Anticommuting sets for an Ising model with transverse fields on some sites on the complete graph of five sites

Each site has a spin ½ with Pauli matrices X, Y, Z, and a string is a product of these. Enclose the lowest eigenvalue E₀ of
  (a) H = −4Z₁Z₂ − 4Z₁Z₃ − 4Z₁Z₄ − 4Z₁Z₅ − 4Z₂Z₃ − 4Z₂Z₄ − 4Z₂Z₅ − 4Z₃Z₄ − 4Z₃Z₅ − 4Z₄Z₅ − 2X₁ − X₄ − 4X₅
  (b) H = −2Z₁Z₂ − 2Z₁Z₃ − 2Z₁Z₄ − 2Z₁Z₅ − 2Z₂Z₃ − 2Z₂Z₄ − 2Z₂Z₅ − 2Z₃Z₄ − 2Z₃Z₅ − 2Z₄Z₅ − 2X₁ − X₂ − 2X₅
  (c) H = −3Z₁Z₂ − 3Z₁Z₃ − 3Z₁Z₄ − 3Z₁Z₅ − 3Z₂Z₃ − 3Z₂Z₄ − 3Z₂Z₅ − 3Z₃Z₄ − 3Z₃Z₅ − 3Z₄Z₅ − 2X₂ − 3X₄

Bounds are rounded outwards (lower ones down, upper ones up). Percentages come from the rounded numbers as printed.

(a) Giving each term its own lowest eigenvalue, E₀ ≥ −47. These terms anticommute:
  Z₁Z₂ with X₁
  Z₁Z₃ with X₁
  Z₁Z₄ with X₁, X₄
  Z₁Z₅ with X₁, X₅
  Z₂Z₄ with X₄
  Z₂Z₅ with X₅
  Z₃Z₄ with X₄
  Z₃Z₅ with X₅
  Z₄Z₅ with X₄, X₅
A sum Σ aP of mutually anticommuting strings squares to Σ a², so it is at least −√(Σ a²). Splitting the terms into such groups,
  −2X₁ − 4Z₁Z₂ ≥ −√(4 + 16) = −2√5
  −X₄ − 4Z₁Z₄ ≥ −√(1 + 16) = −√17
  −4X₅ − 4Z₁Z₅ ≥ −√(16 + 16) = −4√2
  −4Z₁Z₃ − 4Z₂Z₃ − 4Z₂Z₄ − 4Z₃Z₄ − 4Z₂Z₅ − 4Z₃Z₅ − 4Z₄Z₅ ≥ −28 (term by term)
and E₀ ≥ −28 − 4√2 − 2√5 − √17 ≥ −42.2521.

Putting a = ⟨P⟩ gives Σ⟨P⟩² ≤ 1 on any such set. These inequalities can be added with weights, even where the sets overlap. The weighted sets
  1 × {Z₁Z₂, X₁}
  1 × {Z₁Z₃, X₁}
  1 × {Z₂Z₃}
  1 × {Z₁Z₄, X₁}
  1 × {Z₂Z₄, X₄}
  1 × {Z₃Z₄, X₄}
  1 × {Z₁Z₅, X₅}
  1 × {Z₂Z₅, X₅}
  1 × {Z₃Z₅, X₅}
  1 × {Z₄Z₅, X₅}
add up to ⟨Z₁Z₂⟩² + ⟨Z₁Z₃⟩² + ⟨Z₁Z₄⟩² + ⟨Z₁Z₅⟩² + ⟨Z₂Z₃⟩² + ⟨Z₂Z₄⟩² + ⟨Z₂Z₅⟩² + ⟨Z₃Z₄⟩² + ⟨Z₃Z₅⟩² + ⟨Z₄Z₅⟩² + 3⟨X₁⟩² + 2⟨X₄⟩² + 4⟨X₅⟩² ≤ 10. By Cauchy–Schwarz, with each squared coupling divided by its coefficient in that sum,
  ⟨H⟩² ≤ 10·(16 + 16 + 16 + 16 + 16 + 16 + 16 + 16 + 16 + 16 + 4/3 + 1/2 + 16/4) = 4975/3,
so E₀ ≥ −40.7227.

For an upper bound, take these blocks side by side (unnormalized, with Z = 1 on ↑):
  |↓↓↑⟩ + 7|↓↓↓⟩ on sites 1, 2 and 5, with ⟨X₁⟩ = 0, ⟨Z₁⟩ = ⟨Z₂⟩ = −1, ⟨X₅⟩ = 7/25, ⟨Z₅⟩ = −24/25, ⟨Z₁Z₂⟩ = 1, ⟨Z₁Z₅⟩ = ⟨Z₂Z₅⟩ = 24/25
  |↓↓⟩ on sites 3 and 4, with ⟨Z₃⟩ = ⟨Z₄⟩ = −1, ⟨X₄⟩ = 0, ⟨Z₃Z₄⟩ = 1
A term's mean is the product of its parts' means in the blocks. This gives ⟨H⟩ = −4 − 4·(−1)·(−1) − 4·(−1)·(−1) − 4·(24/25) − 4·(−1)·(−1) − 4·(−1)·(−1) − 4·(24/25) − 4 − 4·(−1)·(−24/25) − 4·(−1)·(−24/25) − 4·(7/25) = −40.48.

Hence −40.7227 ≤ E₀ ≤ −40.48, a gap of 0.60% of the trial energy's depth below the spectrum's mean (at 0). Numerically (uncertified) E₀ ≈ −40.6498, so the upper bound has 70% of the slack.

(b) Term by term, E₀ ≥ −25. These terms anticommute:
  Z₁Z₂ with X₁, X₂
  Z₁Z₃ with X₁
  Z₁Z₄ with X₁
  Z₁Z₅ with X₁, X₅
  Z₂Z₃ with X₂
  Z₂Z₄ with X₂
  Z₂Z₅ with X₂, X₅
  Z₃Z₅ with X₅
  Z₄Z₅ with X₅
Grouping the terms,
  −2X₁ − 2Z₁Z₂ ≥ −√(4 + 4) = −2√2
  −X₂ − 2Z₂Z₃ ≥ −√(1 + 4) = −√5
  −2X₅ − 2Z₁Z₅ ≥ −√(4 + 4) = −2√2
  −2Z₁Z₃ − 2Z₁Z₄ − 2Z₂Z₄ − 2Z₃Z₄ − 2Z₂Z₅ − 2Z₃Z₅ − 2Z₄Z₅ ≥ −14 (term by term)
and E₀ ≥ −14 − 4√2 − √5 ≥ −21.8930.

The weighted sets
  1 × {Z₁Z₂, X₁}
  1 × {Z₁Z₃, X₁}
  1 × {Z₂Z₃, X₂}
  1 × {Z₁Z₄, X₁}
  1 × {Z₂Z₄, X₂}
  1 × {Z₃Z₄}
  1 × {Z₁Z₅, X₅}
  1 × {Z₂Z₅, X₅}
  1 × {Z₃Z₅, X₅}
  1 × {Z₄Z₅, X₅}
add up to ⟨Z₁Z₂⟩² + ⟨Z₁Z₃⟩² + ⟨Z₁Z₄⟩² + ⟨Z₁Z₅⟩² + ⟨Z₂Z₃⟩² + ⟨Z₂Z₄⟩² + ⟨Z₂Z₅⟩² + ⟨Z₃Z₄⟩² + ⟨Z₃Z₅⟩² + ⟨Z₄Z₅⟩² + 3⟨X₁⟩² + 2⟨X₂⟩² + 4⟨X₅⟩² ≤ 10. By Cauchy–Schwarz,
  ⟨H⟩² ≤ 10·(4 + 4 + 4 + 4 + 4 + 4 + 4 + 4 + 4 + 4 + 4/3 + 1/2 + 4/4) = 1285/3,
so E₀ ≥ −20.6963.

For an upper bound, take these blocks side by side:
  7|↑↑↑⟩ + |↓↑↑⟩ on sites 1, 3 and 4, with ⟨X₁⟩ = 7/25, ⟨Z₁⟩ = ⟨Z₁Z₃⟩ = ⟨Z₁Z₄⟩ = 24/25, ⟨Z₃⟩ = ⟨Z₄⟩ = ⟨Z₃Z₄⟩ = 1
  7|↑↑⟩ + |↑↓⟩ on sites 2 and 5, with ⟨X₂⟩ = 0, ⟨Z₂⟩ = 1, ⟨X₅⟩ = 7/25, ⟨Z₅⟩ = ⟨Z₂Z₅⟩ = 24/25
This gives ⟨H⟩ = −2·(24/25) − 2·(24/25) − 2·(24/25) − 2·(24/25)·(24/25) − 2 − 2 − 2·(24/25) − 2 − 2·(24/25) − 2·(24/25) − 2·(7/25) − 2·(7/25) = −20.4832.

Hence −20.6963 ≤ E₀ ≤ −20.4832, a gap of 1.0% of the trial energy's depth below the spectrum's mean (at 0). Numerically E₀ ≈ −20.5583, so the lower bound has 65% of the slack.

(c) Term by term, E₀ ≥ −35. These terms anticommute:
  Z₁Z₂ with X₂
  Z₁Z₄ with X₄
  Z₂Z₃ with X₂
  Z₂Z₄ with X₂, X₄
  Z₂Z₅ with X₂
  Z₃Z₄ with X₄
  Z₄Z₅ with X₄
Grouping the terms,
  −2X₂ − 3Z₁Z₂ ≥ −√(4 + 9) = −√13
  −3X₄ − 3Z₁Z₄ ≥ −√(9 + 9) = −3√2
  −3Z₁Z₃ − 3Z₂Z₃ − 3Z₂Z₄ − 3Z₃Z₄ − 3Z₁Z₅ − 3Z₂Z₅ − 3Z₃Z₅ − 3Z₄Z₅ ≥ −24 (term by term)
and E₀ ≥ −24 − 3√2 − √13 ≥ −31.8482.

The weighted sets
  1 × {Z₁Z₂, X₂}
  1 × {Z₁Z₃}
  1 × {Z₂Z₃, X₂}
  1 × {Z₁Z₄, X₄}
  1 × {Z₂Z₄, X₄}
  1 × {Z₃Z₄, X₄}
  1 × {Z₁Z₅}
  1 × {Z₂Z₅, X₂}
  1 × {Z₃Z₅}
  1 × {Z₄Z₅, X₄}
add up to ⟨Z₁Z₂⟩² + ⟨Z₁Z₃⟩² + ⟨Z₁Z₄⟩² + ⟨Z₁Z₅⟩² + ⟨Z₂Z₃⟩² + ⟨Z₂Z₄⟩² + ⟨Z₂Z₅⟩² + ⟨Z₃Z₄⟩² + ⟨Z₃Z₅⟩² + ⟨Z₄Z₅⟩² + 3⟨X₂⟩² + 4⟨X₄⟩² ≤ 10. By Cauchy–Schwarz,
  ⟨H⟩² ≤ 10·(9 + 9 + 9 + 9 + 9 + 9 + 9 + 9 + 9 + 9 + 4/3 + 9/4) = 5615/6,
so E₀ ≥ −30.5914.

For an upper bound, take these blocks side by side:
  7|↑↑↑⟩ + |↑↓↑⟩ on sites 1, 4 and 5, with ⟨Z₁⟩ = ⟨Z₅⟩ = ⟨Z₁Z₅⟩ = 1, ⟨X₄⟩ = 7/25, ⟨Z₄⟩ = ⟨Z₁Z₄⟩ = ⟨Z₄Z₅⟩ = 24/25
  7|↑↑⟩ + |↓↑⟩ on sites 2 and 3, with ⟨X₂⟩ = 7/25, ⟨Z₂⟩ = ⟨Z₂Z₃⟩ = 24/25, ⟨Z₃⟩ = 1
This gives ⟨H⟩ = −3·(24/25) − 3 − 3·(24/25) − 3 − 3·(24/25) − 3·(24/25)·(24/25) − 3·(24/25) − 3·(24/25) − 3 − 3·(24/25) − 2·(7/25) − 3·(7/25) = −30.4448.

Hence −30.5914 ≤ E₀ ≤ −30.4448, a gap of 0.48% of the trial energy's depth below the spectrum's mean (at 0). Numerically E₀ ≈ −30.5365, so the upper bound has 63% of the slack.